Ground-state bootstrap of two coupled Kerr oscillators with three-photon driving

Bosonic modes a and b have, with no cut-off on the number of quanta,
  H = a†²a² − a†a + (a†³ + a³) + 0.5b†²b² + 2b†b − 0.5(a†b†a + a†ab) + 2a†b†ab.
Bound its lowest eigenvalue E₀ on both sides.

Bounds, including derived ones, are rounded outwards (lower ones down, upper ones up). Widths, growth factors and percentages come from the printed numbers, and keep two significant digits.

H conserves a†a modulo 3. Means are taken in a ground state, averaged over all phase rotations that fix H and complex conjugation, so they are real. The equations of motion are
  [a, H] = 2a†a² + 2b†ab + 3a†² − 0.5b†a − 0.5ab − a
  [b, H] = 2a†ab + b†b² − 0.5a†a + 2b
Stationarity, ⟨[O, H]⟩ = 0, gives
  O = b: 2⟨a†ab⟩ + ⟨b†b²⟩ − 0.5⟨a†a⟩ + 2⟨b⟩ = 0
  O = b²: 4⟨a†ab²⟩ + 2⟨b†b³⟩ − ⟨a†ab⟩ + 5⟨b²⟩ = 0
  O = a³: 6⟨a†a⁴⟩ + 6⟨b†a³b⟩ + 9⟨a†²a²⟩ − 1.5⟨a³b⟩ − 1.5⟨b†a³⟩ + 3⟨a³⟩ + 18⟨a†a⟩ + 6 = 0
  O = a†ab: 2⟨a†²a²b⟩ + ⟨a†b†ab²⟩ − 0.5⟨a†²a²⟩ − 3⟨a³b⟩ + 3⟨b†a³⟩ + 4⟨a†ab⟩ − 0.5⟨a†a⟩ = 0
No operator lowers the ground energy, so ⟨O†[H, O]⟩ ≥ 0:
  O = a: −2⟨a†²a²⟩ − 2⟨a†b†ab⟩ − 3⟨a³⟩ + ⟨a†ab⟩ + ⟨a†a⟩ ≥ 0
  O = a†: 2⟨a†²a²⟩ + 2⟨a†b†ab⟩ + 3⟨a³⟩ − ⟨a†ab⟩ + 3⟨a†a⟩ + 2⟨b†b⟩ − ⟨b⟩ − 1 ≥ 0
  O = b: −2⟨a†b†ab⟩ − ⟨b†²b²⟩ + 0.5⟨a†ab⟩ − 2⟨b†b⟩ ≥ 0
  O = b†: 2⟨a†b†ab⟩ + ⟨b†²b²⟩ − 0.5⟨a†ab⟩ + 2⟨a†a⟩ + 4⟨b†b⟩ + 2 ≥ 0
  O = a†a: −9⟨a³⟩ ≥ 0
  O = a†b: ⟨a†b†²ab²⟩ + 0.5⟨a†²a²b⟩ + 3⟨b†a³b⟩ − ⟨a†b†ab²⟩ − 3⟨a†b†ab⟩ + ⟨b†²b²⟩ + ⟨a†ab⟩ − ⟨b†b²⟩ − 3⟨b†b⟩ ≥ 0

For a short certificate, H equals −8.1 + 0.5(b†²)(b²) + Σ v†Gv, where the positive pivots of G's Gaussian elimination show that it is a sum of squares:
  v = (a†a, b, 1), G = [0.37, −0.1, −1.5275; −0.1, 2, 0; −1.5275, 0, 6.5], pivots ≈ 0.37, 2.0, 0.11
    v†Gv = 0.37a†²a² − 0.1(a†b†a + a†ab) − 2.685a†a + 2b†b + 6.5
  v = (a², a†), G = [0.63, 1; 1, 1.6], pivots ≈ 0.63, 0.013
    v†Gv = 0.63a†²a² + (a†³ + a³) + 1.6a†a + 1.6
  v = (ab, a), G = [2, −0.4; −0.4, 0.085], pivots ≈ 2.0, 0.0050
    v†Gv = 2a†b†ab − 0.4(a†b†a + a†ab) + 0.085a†a
So E₀ ≥ −8.1. With squares only, the optimum has ⟨(a†a − 4)(a†a − 5)⟩ = −0.12, which no whole number of quanta allows. Imposing the sign of such products, near the mean numbers that diagonalization gives for the Kerr modes and their total, closes 0.50% of its distance from the best upper bound found below.

By themselves, squares O†O with O above degree 2 add nothing, since their leading terms can't cancel. They count in the rows that impose both ⟨O†O⟩ ≥ 0 and ⟨O†[H, O]⟩ ≥ 0, which do not use the products. The table has the least and greatest ⟨H⟩ that the constraints allow, for all O up to a degree, from exactly checked semidefinite duals. The width between them is relative to 0.595, the best upper bound's gain over the best coherent state, whose energy is about −4.716.

constraints | free moments | lower | upper | width | seconds
squares only | 16 | −7.905 | none | — | 0.02
squares and such products | 16 | −7.892 | none | — | 0.05
both, degree 2 | 24 | −7.905 | −1.099 | 11 | 0.06
both, degree 3 | 52 | −5.855 | −4.916 | 1.6 | 0.2
both, degree 4 | 94 | −5.310942013 | −5.197 | 0.19 | 2
both, degree 5 | 152 | −5.310942003 | −5.310942001 | 3.4×10⁻⁹ | 25

A trial state with 30 oscillator states a mode gives E₀ ≤ −5.310941995. With constraints left out at degree 4, each bound's distance from the opposite end of the best interval, [−5.310942003, −5.310942001], grows by the factor in brackets:

restriction | lower | upper
O above degree 2 only annihilates | −5.469 (×1.3×10⁷) | −4.447 (×7.6)
O above degree 2 has at most one creation operator | −5.31156 (×51000) | −5.117 (×1.7)
no O above degree 2 mixes modes | −6.321 (×8.4×10⁷) | −2.435 (×25)
⟨O†[H, O]⟩ ≥ 0 only to degree 3, stationarity kept | −5.31094299 (×82) | −5.184 (×1.1)
⟨O†O⟩ only to degree 3 | −5.374 (×5.3×10⁶) | −5.123 (×1.6)

With ⟨H⟩ at most the trial state's energy, the constraints bound other means, beside uncertified values.

mean of | certified at degree 4 | an optimum with squares only
a†a | [3.27065, 3.27066] | 4.15
b†b | [0.03495, 0.03496] | 0.040
a†²a² | [11.10084, 11.10085] | 13.05
a†b†ab | [0.12085, 0.12086] | 0.17

The best coherent state, rounded to a = 0.9 + 1.6i and b = 0.2, gives E₀ ≤ −4.702. On the Fock states |2, 0⟩, |2, 1⟩, |5, 0⟩, |5, 1⟩, |8, 0⟩,
  H = [0, −1, 2√15, 0, 0; −1, 6, 0, 2√15, 0; 2√15, 0, 15, −2.5, 4√21; 0, 2√15, −2.5, 27, 0; 0, 0, 4√21, 0, 48],
and the vector (1, 0.15, −0.59, −0.08, 0.21) gives E₀ ≤ −4.75. The ratio ⟨a†²a²⟩/⟨a†a⟩² is in [1.0377, 1.0378], so the quanta are bunched. The covariance of a†a and b†b is positive, in [0.006507, 0.006551].